Moment hierarchy for the spin-1 Heisenberg model on the staggered dimer square lattice, J = (0.8, 1, 0.6)

Spins 1 sit on the infinite staggered dimer square lattice. Its 2D cell has two sites (A1, A2), and A2(−1,1) is A2 shifted by (−1,1) cells. Each cell's four bonds form three symmetry classes:
class 1, J₁ = 0.8: A1–A2 (making dimers)
class 2, J₂ = 1: A1–A2(−1,1) (making dimers)
class 3, J₃ = 0.6: A1–A2(−1,0), A1–A2(0,1) (making chains)
H = Σ J Sᵢ·Sⱼ counts each bond once, with ħ = 1. Bound the ground-state energy per site, e.

Bounds and proved ranges are rounded outwards (lower ends down, upper ends up), and a tiny safety margin can shift even round values. Gaps and percentages come from the printed numbers.

Let c₁, c₂, c₃ be the means of ⟨S·S⟩ over each class. Then e = 0.4 c₁ + 0.5 c₂ + 0.6 c₃. Squares give a first bound. Their four-spin terms cancel by S×S = iS, and an unbonded pair is given its extreme S·S.
Let S be A1's spin, and L₁ the spin of A2, L₂ the spin of A2(−1,1) and L₃ the sum over A2(−1,0), A2(0,1). For U = −3.68 S − 0.77 L₁ − L₂ − 0.56 L₃ + iS×(0.77 L₁ + L₂ + 0.56 L₃) and V = 3.68 + S·(0.77 L₁ + L₂ + 0.56 L₃),
  0 ≤ U†·U + V² = 40.6272 + 15.2229 S·L₁ + 19.08 S·L₂ + 11.424 S·L₃ + 1.7787 L₁² + 4.62 L₁·L₂ + 2.5872 L₁·L₃ + 3L₂² + 3.36 L₂·L₃ + 0.9408 L₃².
On average S·L₁ = c₁, S·L₂ = c₂, S·L₃ = 2c₃, L₁² = 2, L₁·L₂ ≤ 1, L₁·L₃ ≤ 2, L₂² = 2, L₂·L₃ ≤ 2 and L₃² ≤ 6, so 15.2229 c₁ + 19.08 c₂ + 22.848 c₃ ≥ −72.3438.
Multiplying by 0.02621 gives e ≥ −1.89614 + R, with the remainder R = 0.00101 c₁ − 0.00009 c₂ + 0.00116 c₃ (rounded away from zero). Since c₁ ≥ −2, c₂ ≤ 1 and c₃ ≥ −2, R ≥ −0.00443. So e ≥ −1.9006.

Any state bounds e from above. These repeat a unit along the given cell vectors, perhaps with commuting or disjoint gates on top, so that interval arithmetic can evaluate them on the infinite lattice.
optimized unit | repeated by | e ≤
two unentangled spins | (1,0) (0,1) | −1.5 + 10⁻⁶
two spins with 4 commuting gates exp(−iθSᶻSᶻ), one a bond, in local axes | (1,0) (0,1) | −1.7107
two 10-site clusters | (3,−2) (2,2) | −1.6712
two 10-site clusters joined by four 3-site and four 2-site gates | (3,−2) (2,2) | −1.7357

The matrix ⟨P†Q⟩ over any list of operators is positive semidefinite in every state. A ground state averaged over symmetries keeps its energy, so entries can be equated under translations and 4 point operations, and many vanish or coincide by spin symmetries and time reversal. Optimizing over the remaining entries, or moments, is a semidefinite program, whose dual certificate is verified in interval arithmetic. The list is centred on A1, with 1 included, and reach is the sum of an operator's sites' distances from the centre, in bonds. For example, with A1, A2, A2(−1,1) as sites 0 to 2, the matrix's real part, summed over components, includes
P \ Q | S₀ | S₁ | S₂ | iS₀×S₁ | iS₀×S₂
S₀ | 2 | c₁ | c₂ | −c₁ | −c₂
S₁ | c₁ | 2 | ⟨S₁·S₂⟩ | c₁ | 0
S₂ | c₂ | ⟨S₁·S₂⟩ | 2 | 0 | c₂
iS₀×S₁ | −c₁ | c₁ | 0 | 4 − c₁ − ⟨(S₀·S₁)²⟩ | 2⟨S₁·S₂⟩ − Re⟨(S₀·S₁)(S₀·S₂)⟩
iS₀×S₂ | −c₂ | 0 | c₂ | 2⟨S₁·S₂⟩ − Re⟨(S₀·S₁)(S₀·S₂)⟩ | 4 − c₂ − ⟨(S₀·S₂)²⟩

rung | operators added (how many) | moments | e ≥ | relative gap to −1.7357 | uncertified c₁, c₂, c₃ | seconds
1 | Sᵢ to reach 1 (5) | 6 | −3.0001 | 73% | −2.00, −2.00, −2.00 | <0.1
2 | Sᵢ to reach 4 (41) | 60 | −3.0001 | 73% | −2.00, −2.00, −2.00 | <0.1
3 | Sᵢ·Sⱼ on bonds to reach 5 (36) | 143 | −3.0001 | 73% | −2.00, −2.00, −2.00 | <0.1
4 | Sᵢ×Sⱼ on bonds to reach 5 (36) | 292 | −1.8252 | 5.2% | −1.22, −1.33, −1.12 | 0.2
5 | rank-2 SᵢSⱼ on bonds to reach 5 (36) | 292 | −1.8252 | 5.2% | −1.22, −1.33, −1.12 | 0.2
6 | products of spins two steps apart to reach 2 (42) | 647 | −1.8004 | 3.7% | −1.21, −1.31, −1.10 | 0.5
7 | three-spin products to reach 3 (72) | 1281 | −1.7917 | 3.2% | −1.20, −1.31, −1.10 | 1
8 | Sᵢ to reach 8 (145); Sᵢ·Sⱼ on bonds to reach 9 (100); Sᵢ×Sⱼ on bonds to reach 11 (144); rank-2 SᵢSⱼ on bonds to reach 9 (100); products of spins two steps apart to reach 6 (282); three-spin products to reach 5 (136) | 6860 | −1.7778 | 2.4% | −1.19, −1.30, −1.09 | 150
Rank 2 is the symmetric traceless part of the tensor product, and pairs two steps apart get all three products. Three-spin products live on connected triples, as Sᵢ(Sⱼ·Sₖ) and Sᵢ·(Sⱼ×Sₖ). The levels of a two-arm star require 2c₃ ≥ −3, but rungs 1, 2 and 3 have −4.00, −4.00 and −4.00. Rung 4 has −2.24.

Starting from rung 7's −1.7917, each group of operators is either dropped or extended by one shell, and the extensions' gains were used to choose rung 8:
operators | e ≥ if dropped | next reach (how many) | moments | e ≥ if extended
Sᵢ | −1.8351 | 5 (61) | 1525 | −1.7874
Sᵢ·Sⱼ on bonds | −1.7966 | 7 (64) | 1423 | −1.7916
Sᵢ×Sⱼ on bonds | −1.8227 | 7 (64) | 1563 | −1.7859
rank-2 SᵢSⱼ on bonds | −1.7917 | 7 (64) | 1705 | −1.7917
products of spins two steps apart | −1.7975 | 4 (138) | 1869 | −1.7901
three-spin products | −1.8004 | 4 (88) | 1503 | −1.7915
Dropping Sᵢ costs most, 0.0434 or 78% of that rung's gap. Of the extensions that were run, that of Sᵢ×Sⱼ on bonds gains most, 0.0058 or 10% of that rung's gap.

Rung 8 raises the −1.9006 worked out above to −1.7778, with a separate certificate that isn't printed. So −1.7778 ≤ e ≤ −1.7357, which is 0.2357 to 0.2778 below the unentangled state's −1.5. Quantum Monte Carlo on 968 sites at temperature 1/20 gives an uncertified −1.7602 ± 0.0003, 42% of the way from the lower bound to the upper. Minimizing and maximizing a mean under rung 7 and e ≤ −1.7357 bounds it too.
symmetry-averaged mean | rung 8, uncertified | best trial state | proved range
c₁ | −1.190 | −1.176 | −1.466 to −0.874
c₂ | −1.298 | −1.284 | −1.557 to −1.006
c₃ | −1.087 | −1.039 | −1.265 to −0.840
S·S on A1–A1(1,0) (2 steps) | 0.885 | not run | 0.709 to 0.982
S·S on A1–A1(1,1) (2 steps) | 0.804 | not run | 0.366 to 0.978
S·S on A1–A2(1,0) (3 steps) | −0.820 | not run | −1.112 to −0.438
S·S on A1–A2(−2,0) (3 steps) | −0.801 | not run | not run
S·S on A1–A1(2,0) (4 steps) | 0.775 | not run | not run

At other values of J₃, rung 7 and a state with commuting gates, its repeating unit and angles chosen afresh for each row, give these bounds, beside the rung's uncertified means:
J₃ | e ≥ | e ≤ | relative gap | c₁ | c₂ | c₃ | S·S on A1–A1(1,0)
0 | −1.2945 | −1.1559 | 12% | −1.31 | −1.54 | 0.00 | 0.00
0.2 | −1.4003 | −1.3185 | 6.2% | −1.28 | −1.46 | −0.80 | 0.72
0.4 | −1.5818 | −1.5057 | 5.1% | −1.24 | −1.38 | −0.99 | 0.85
0.8 | −2.0176 | −1.9281 | 4.6% | −1.16 | −1.25 | −1.16 | 0.91
1 | −2.2541 | −2.1542 | 4.6% | −1.12 | −1.20 | −1.20 | 0.91
1.4 | −2.7478 | −2.6234 | 4.7% | −1.06 | −1.12 | −1.26 | 0.89